The mixture A₅B₄C₃ in a two-dimensional trap, with Gaussian forces

Five bosons A of mass 1, four bosons B of mass 1 and three bosons C of mass 4 move in ℝ², each with p²/2m + ½mx² (ħ = ω = 1). A pair at distance r has V = 0.5 exp(−r²/4) for AA, V = 2 exp(−r²/4) for AB, V = −1.5 exp(−r²/4) for AC, V = 0 for BB, V = 0.5 exp(−r²/4) for BC and V = 0.5 exp(−r²/4) for CC. E is the ground-state energy.

Bounds, including those on the pairs' levels, are rounded outwards (lower ones down, upper ones up). The gap and percentages come from the printed numbers.

The total mass is 5 + 4 + 12 = 21. Post's identity makes H − 1 a sum of pair terms ½wp² + ½kr² + V, with k = mm′/21 and w = (m + m′)²/(21mm′). Bazley's projection certifies their levels.
pair | number | k | w | √(wk) | first order | level ≥
AA | 10 | 1/21 | 4/21 | 0.09524 | 0.0952 + 0.3333 | 0.3286
AB | 20 | 1/21 | 4/21 | 0.09524 | 0.0952 + 1.3333 | 0.4971
AC | 15 | 4/21 | 25/84 | 0.2381 | 0.2381 − 1.1429 | −1.0001
BB | 6 | 1/21 | 4/21 | 0.09524 | 0.0952 + 0 | 0.0952
BC | 12 | 4/21 | 25/84 | 0.2381 | 0.2381 + 0.3810 | 0.5961
CC | 3 | 16/21 | 4/21 | 0.3810 | 0.3810 + 0.4444 | 0.8217
So E ≥ 1 + 10 × 0.3286 + 20 × 0.4971 − 15 × 1.0001 + 6 × 0.0952 + 12 × 0.5961 + 3 × 0.8217 = 9.4160.

The internal kinetic energy of A₅, B₄ and C₃ can be reshared, since any normalized mix of pᵢ − P/N, pⱼ − P′/N′ and two species' relative momentum is conjugate to r, with P and P′ their total momenta. A share s from N bosons of total mass M gives like pairs w = 4s/M, and n unlike pairs √w = Σ√(s(N − 1)²/Mn) + √((M + M′)²/21MM′n). A gives 0.06 (was 5/21) to AA, 0.095 (was 4/21) to AB and 0.845 (was 4/7) to AC; B gives 0.439 (was 5/21) to AB, 0.281 (was 4/21) to BB and 0.28 (was 4/7) to BC; C gives 0.648 (was 5/21) to AC, 0.046 (was 4/21) to BC and 0.306 (was 4/7) to CC (0.80 s to optimize).
pair | w, rounded down | √(wk) | first order | level ≥
AA | 0.06 × 4/5 ≥ 0.048000 | 0.04781 | 0.0478 + 0.3997 | 0.2942
AB | [√(0.095 × 4/25) + √(0.439 × 9/80) + √(27/2800)]² ≥ 0.19688 | 0.09683 | 0.0968 + 1.3260 | 0.4989
AC | [√(0.845 × 16/75) + √(0.648 × 1/45) + √(289/18900)]² ≥ 0.44653 | 0.2916 | 0.2916 − 1.0848 | −0.8954
BB | 0.281 × 1 ≥ 0.28100 | 0.11568 | 0.1157 + 0 | 0.1156
BC | [√(0.28 × 3/16) + √(0.046 × 1/36) + √(4/189)]² ≥ 0.16838 | 0.1791 | 0.1791 + 0.4048 | 0.5602
CC | 0.306 × 1/3 ≥ 0.10200 | 0.2788 | 0.2788 + 0.4581 | 0.7338
Now E ≥ 1 + 10 × 0.2942 + 20 × 0.4989 − 15 × 0.8954 + 6 × 0.1156 + 12 × 0.5602 + 3 × 0.7338 = 10.1064.

From above take exp(−½Σar²), with a = 0.023 for AA, −0.04 for AB, 0.39 for AC, 0.1 for BB, 0.099 for BC and 0.78 for CC. A pair has ⟨r²⟩ = R and ⟨exp(−r²/4)⟩ = (1 + R/4)^(−1), where R is its resistance in a network of conductances a. Modes within A have stiffness 5 × 0.023 − 4 × 0.04 + 3 × 0.39 = 1.125, within B have stiffness −5 × 0.04 + 4 × 0.1 + 3 × 0.099 = 0.497 and within C have stiffness 5 × 0.39 + 4 × 0.099 + 3 × 0.78 = 4.686. Energies are rounded up.
pair | R | (1/2)a(1/m + 1/m′) | (1/2)kR | ⟨V⟩ | all such pairs
AA | 2/1.125 ≈ 1.778 | 0.0230 | 0.0424 | 0.3462 | 4.1160
AB | (4/5)/1.125 + (3/4)/0.497 + 1/0.18747 ≈ 7.5544 | −0.0400 | 0.1799 | 0.6924 | 16.6460
AC | (4/5)/1.125 + (2/3)/4.686 + 1/3.4005 ≈ 1.1475 | 0.2438 | 0.1093 | −1.1656 | −12.1875
BB | 2/0.497 ≈ 4.024 | 0.1000 | 0.0959 | 0 | 1.1754
BC | (3/4)/0.497 + (2/3)/4.686 + 1/0.26127 ≈ 5.4788 | 0.0619 | 0.5218 | 0.2110 | 9.5364
CC | 2/4.686 ≈ 0.4268 | 0.1950 | 0.1626 | 0.4518 | 2.4282
With the centre of mass, E ≤ 22.7145.

So 10.1064 ≤ E ≤ 22.7145. The gap 12.6081 is 33% of the trial state's Σ|⟨V⟩| = 38.7, and resharing closed 5% of Post's. Gaussians of the unrounded widths overshoot the reshared levels by totals of 1.0790 for AA, 7.7286 for AB, 0.5051 for AC, 0.0913 for BB, 2.2556 for BC and 0.0003 for CC, leaving 0.9482 for the trial state's extra kinetic energy and rounding. Whether E is above the free 12 stays open.

Changing only AB gives:
V for AB | A's share to AB | Post | reshared | upper
−2 exp(−r²/4) | 0.546 | −32.050 | −28.987 | −26.728
exp(−r²/4) | 0.07 | 7.784 | 8.484 | 14.757
4 exp(−r²/4) | 0.116 | 10.998 | 11.701 | 34.431